A wire network of four cells at flux 1/2 per square

· · · 1 · · ·
· · 1 1 1 1 1
2 3 1 1 · · ·
2 2 1 1 · · ·
· · 4 · · · ·

Equal digits mark the unit squares of one cell, and thin wires follow the cells' outlines. With f = 1/2 flux quanta per square, bound the lowest eigenvalue λ of (−i d/ds − a)², where a is the vector potential along a wire and junctions are Kirchhoff. In a superconductor, λ sets the Little–Parks shift of Tc.

Bounds are rounded outwards (lower ones down, upper ones up). Percentages come from the printed bounds.

From the picture's lower left corner, the junctions are at A(1, 3), B(2, 3), C(2, 2), D(2, 1), E(3, 1). A ring of length P whose flux is δ from an integer costs at least (2πδ/P)². Share out each wire's kinetic energy among rings:

cells enclosed | wires | P | flux | level | share | share×level ≥
2 | AC AD CD | 8 | 3/2 | π²/64 | 1/4 | 0.0385
3 | AB AC BC | 4 | 1/2 | π²/16 | 1/4 | 0.1542
4 | DE DE′ | 4 | 1/2 | π²/16 | 1/4 | 0.1542
1, 3 | AB AC BE CD DE | 20 | 11/2 | π²/400 | 1/2 | 0.0123
1, 4 | BC BE CD DE′ | 20 | 11/2 | π²/400 | 1/4 | 0.0061
1, 2, 3, 4 | AB AD BE DE′ | 24 | 15/2 | π²/576 | 1/4 | 0.0042

No wire's shares may exceed 1 in all, and each wire collects share×level from every ring through it. The phase θ is for later.

wire | cells beside it | ℓ | θ = 2πf∫x dy | share used | cost per probability
AB | 3 | 1 | 0 | 1 | 0.1542 + 0.0123 + 0.0042 = 0.1707
AC | 2, 3 | 2 | −π | 1 | 0.0385 + 0.1542 + 0.0123 = 0.2050
AD | 2 | 5 | 0 | 1/2 | 0.0385 + 0.0042 = 0.0427
BC | 1, 3 | 1 | −2π | 1/2 | 0.1542 + 0.0061 = 0.1603
BE | 1 | 15 | −14π | 1 | 0.0123 + 0.0061 + 0.0042 = 0.0226
CD | 1, 2 | 1 | −2π | 1 | 0.0385 + 0.0123 + 0.0061 = 0.0569
DE | 1, 4 | 1 | 0 | 3/4 | 0.1542 + 0.0123 = 0.1665
DE′ | 4 | 3 | π | 3/4 | 0.1542 + 0.0061 + 0.0042 = 0.1645

The cheapest wire bounds the whole, so λ ≥ 0.0226, set by BE. From above, London's trial state has constant modulus. If its phase winds (5, 2, 0, 1) times around the cells, its loop currents 2πj obey Kirchhoff's equations, with lengths as resistances and winding − flux as the source:

18j₁ − j₂ − j₃ − j₄ = 5 − 5
−j₁ + 8j₂ − 2j₃ = 2 − 3/2
−j₁ − 2j₂ + 4j₃ = −1/2
−j₁ + 4j₄ = 1 − 1/2

Thus j = (3, 35, −102, 121)/962, and Σj×(right side) = 129/962. Times 4π², over the total length 29, this gives λ ≤ 0.1826. The windings (5, 2, 0, 0) give the next-lowest value, 0.1854.

Solving on each wire gives an exact count. The levels below k² number Σ⌊kℓ/π⌋ plus the negative pivots of the Hermitian matrix with diagonal Σ cot kℓ and off-diagonals −Σexp(iθ)/sin kℓ.

Here every kℓ is below π, so only the pivots count.

k | pivots, A to E | count
0.1833 | 8.77, 4.94, 9.67, 9.54, 0.027 | 0
0.1834 | 8.76, 4.92, 9.66, 9.53, −0.019 | 1

The count gives 0.033598 ≤ λ ≤ 0.033636. The rings reach 67% of that upper bound, and London's exceeds it by 443%.

The three methods at this and other fields:

flux f | rings' bound, best shares | λ | London's bound | windings
1/16 | 0.00868 | 0.0179 to 0.0180 | 0.0190 | (1, 0, 0, 0)
1/8 | 0.0176 | 0.0289 to 0.0290 | 0.0610 | (1, 0, 0, 0)
3/16 | 0.0118 | 0.0251 to 0.0252 | 0.0478 | (2, 1, 0, 0)
1/4 | 0.0251 | 0.0335 to 0.0336 | 0.0584 | (3, 1, 0, 0)
3/8 | 0.0183 | 0.0334 to 0.0335 | 0.115 | (4, 1, 0, 0)
1/2 | 0.0236 | 0.033598 to 0.033636 | 0.183 | (5, 2, 0, 1)